Sharing out the kinetic energy in H₉⁸⁺ as a piece of the square lattice

Nuclei 1–9, each of charge 1, are fixed in the xy plane at (0,1), (0,2), (1,0), (1,1), (1,2), (1,3), (2,2), (2,3) and (3,2), in units of 0.8. An electron in ℝ³, at distances r₁, …, r₉ from them, has H = −½Δ − 1/r₁ − … − 1/r₉ in atomic units. How well do fragments of fewer than 9 nuclei bound its ground energy E from below?

Bounds are rounded outwards (lower ones down, upper ones up). Gaps, and the percentages of them closed, come from the printed bounds.

The point group C₂v makes the sites within {1,8}, {2,6}, {3,9} and {4,7} equivalent. The distances are
site | to 1,8 | to 2,6 | to 3,9 | to 4,7 | to 5
1 | 2.26 | 0.8, 1.79 | 1.13, 2.53 | 0.8, 1.79 | 1.13
2 | 0.8, 1.79 | 1.13 | 1.79, 2.4 | 1.13, 1.6 | 0.8
3 | 1.13, 2.53 | 1.79, 2.4 | 2.26 | 0.8, 1.79 | 1.6
4 | 0.8, 1.79 | 1.13, 1.6 | 0.8, 1.79 | 1.13 | 0.8
5 | 1.13 (×2) | 0.8 (×2) | 1.6 (×2) | 0.8 (×2) | –

If H is an average of Hamiltonians with charges on fewer sites, E is at least the average of their ground energies, since H's ground state is a trial state for each of these fragments. If each fragment's weight is shared among its images under C₂v, it's enough to match the total charges 2 on {1,8}, 2 on {2,6}, 2 on {3,9}, 2 on {4,7} and 1 on {5}. Single atoms do best with charge 9 each and the weights 2/9, 2/9, 2/9, 2/9 and 1/9, which gives E ≥ −40.5. For more sites, a search with linear programs picks weights, and charges in steps of 0.5. Beyond pairs it skips some sets of sites, favouring the most spread out. Pairs are certified in spheroidal coordinates, larger fragments by Birman–Schwinger.

With nearest-neighbour pairs:
−½Δ − 5/r₁ − 4/r₂ (sites 0.8 apart) ≥ −17.82, weight 3/10
−½Δ − 5/r₁ − 4/r₄ (sites 0.8 apart) ≥ −17.82, weight 1/10
−½Δ − 4/r₂ − 5/r₅ (sites 0.8 apart) ≥ −17.82, weight 1/5
−½Δ − 5/r₃ − 4/r₄ (sites 0.8 apart) ≥ −17.82, weight 2/5
The charges add up: (3/10)(5) + (1/10)(5) = 2 on {1,8}; (3/10)(4) + (1/5)(4) = 2 on {2,6}; (2/5)(5) = 2 on {3,9}; (1/10)(4) + (2/5)(4) = 2 on {4,7}; (1/5)(5) = 1 on {5}. So E ≥ −(3/10)(17.82) − (1/10)(17.82) − (1/5)(17.82) − (2/5)(17.82) ≥ −17.82.

With all pairs:
−½Δ − 4.5/r₁ − 4.5/r₇ (sites 1.79 apart) ≥ −12.70, weight 2/9
−½Δ − 4.5/r₁ − 4.5/r₈ (sites 2.26 apart) ≥ −12.13, weight 1/9
−½Δ − 4.5/r₂ − 4.5/r₇ (sites 1.6 apart) ≥ −13.04, weight 2/9
−½Δ − 4.5/r₂ − 4.5/r₉ (sites 2.4 apart) ≥ −12.01, weight 2/9
−½Δ − 4.5/r₃ − 4.5/r₅ (sites 1.6 apart) ≥ −13.04, weight 2/9
The charges add up: (2/9)(4.5) + (1/9)(9) = 2 on {1,8}; (2/9)(4.5) + (2/9)(4.5) = 2 on {2,6}; (2/9)(4.5) + (2/9)(4.5) = 2 on {3,9}; (2/9)(4.5) + (2/9)(4.5) = 2 on {4,7}; (2/9)(4.5) = 1 on {5}. So E ≥ −(2/9)(12.70) − (1/9)(12.13) − (2/9)(13.04) − (2/9)(12.01) − (2/9)(13.04) ≥ −12.64.

With triples:
−½Δ − 3/r₁ − 2.5/r₅ − 3/r₈ (sites 1.13, 2.26, 1.13 apart) ≥ −8.89, weight 8/31
−½Δ − 3.5/r₁ − 3/r₅ − 3.5/r₈ ≥ −11.21, weight 2/31
−½Δ − 3/r₂ − 3/r₃ − 3/r₇ (sites 1.79, 1.6, 1.79 apart) ≥ −8.48, weight 52/93
−½Δ − 3/r₂ − 3.5/r₄ − 3.5/r₆ (sites 1.13, 1.13, 1.6 apart) ≥ −11.80, weight 1/31
−½Δ − 3.5/r₂ − 3/r₄ − 3.5/r₇ (sites 1.13, 1.6, 1.13 apart) ≥ −11.80, weight 1/31
−½Δ − 3/r₃ − 3/r₅ − 3/r₉ (sites 1.6, 2.26, 1.6 apart) ≥ −8.47, weight 5/93
The charges add up: (8/31)(6) + (2/31)(7) = 2 on {1,8}; (52/93)(3) + (1/31)(6.5) + (1/31)(3.5) = 2 on {2,6}; (52/93)(3) + (5/93)(6) = 2 on {3,9}; (52/93)(3) + (1/31)(3.5) + (1/31)(6.5) = 2 on {4,7}; (8/31)(2.5) + (2/31)(3) + (5/93)(3) = 1 on {5}. So E ≥ −(8/31)(8.89) − (2/31)(11.21) − (52/93)(8.48) − (1/31)(11.80) − (1/31)(11.80) − (5/93)(8.47) ≥ −8.98.

With quadruples:
−½Δ − 2/r₁ − 2/r₃ − 2/r₅ − 2.5/r₈ (sites 1.13, 1.13, 2.26, 1.6, 2.53, 1.13 apart) ≥ −7.55, weight 1/9
−½Δ − 2/r₁ − 2.5/r₃ − 2.5/r₅ − 2.5/r₈ ≥ −8.92, weight 8/45
−½Δ − 2/r₁ − 2/r₄ − 2.5/r₆ − 2/r₇ (sites 0.8, 1.79, 1.79, 1.6, 1.13, 1.13 apart) ≥ −8.27, weight 11/90
−½Δ − 2/r₁ − 2/r₄ − 2.5/r₆ − 2.5/r₇ ≥ −8.98, weight 41/180
−½Δ − 1.5/r₂ − 2/r₃ − 2/r₅ − 2.5/r₉ (sites 1.79, 0.8, 2.4, 1.6, 2.26, 1.6 apart) ≥ −6.74, weight 1/6
−½Δ − 2.5/r₂ − 3/r₃ − 2/r₆ − 2.5/r₇ (sites 1.79, 1.13, 1.6, 2.4, 1.79, 1.13 apart) ≥ −8.91, weight 7/36
The charges add up: (1/9)(4.5) + (8/45)(4.5) + (11/90)(2) + (41/180)(2) = 2 on {1,8}; (11/90)(2.5) + (41/180)(2.5) + (1/6)(1.5) + (7/36)(4.5) = 2 on {2,6}; (1/9)(2) + (8/45)(2.5) + (1/6)(4.5) + (7/36)(3) = 2 on {3,9}; (11/90)(4) + (41/180)(4.5) + (7/36)(2.5) = 2 on {4,7}; (1/9)(2) + (8/45)(2.5) + (1/6)(2) = 1 on {5}. So E ≥ −(1/9)(7.55) − (8/45)(8.92) − (11/90)(8.27) − (41/180)(8.98) − (1/6)(6.74) − (7/36)(8.91) ≥ −8.34.

All 9 nuclei together, with 10 Sturmian shells each, give −7.8232 ≤ E ≤ −7.8147 in 2.4 s. Gaps are measured from −7.8147.
fragments | site sets tried | lower | gap/(−E) | previous gap closed | added time
atoms | 5 | −40.5 | 418% | – | –
nearest-neighbour pairs | 5 | −17.82 | 128% | 69% | 0.6 s
all pairs | 20 | −12.64 | 62% | 52% | 0.9 s
triples | 17 | −8.98 | 15% | 76% | 20 s
quadruples | 15 | −8.34 | 6.7% | 55% | 50 s

By weight, the chosen pairs are 1.89 apart, against 1.45 over all 36 pairs. Searching again without one pair and its equivalents takes −12.64 to −12.93 for {3,5}, −12.83 for {2,7}, −12.69 for {2,9}, −12.69 for {1,7} and −12.66 for {1,8}. The pair bound lets each fragment choose its own state, with these uncertified moments:
state | ⟨−½Δ⟩ | ⟨1/r⟩ at 1,8 | ⟨1/r⟩ at 2,6 | ⟨1/r⟩ at 3,9 | ⟨1/r⟩ at 4,7 | ⟨1/r⟩ at 5
{1,7}, charges 4.5, 4.5 | 9.86 | 2.51 | – | – | 2.51 | –
{1,8}, charges 4.5, 4.5 | 10.1 | 2.47 | – | – | – | –
{2,7}, charges 4.5, 4.5 | 9.68 | – | 2.52 | – | 2.52 | –
{2,9}, charges 4.5, 4.5 | 10.1 | – | 2.45 | 2.45 | – | –
{3,5}, charges 4.5, 4.5 | 9.68 | – | – | 2.52 | – | 2.52
all 9 | 1.8 | 0.931 | 1.08 | 0.687 | 1.27 | 1.71
On average they pay 9.86 of kinetic energy for 22.5 of attraction, where the real state pays 1.8 for 9.6.

The nuclei repel by at least 29.05, so the −17.82 from nearest-neighbour pairs, unlike the atoms' bound, puts this geometry above −0.5, the energy of hydrogen and 8 distant bare nuclei.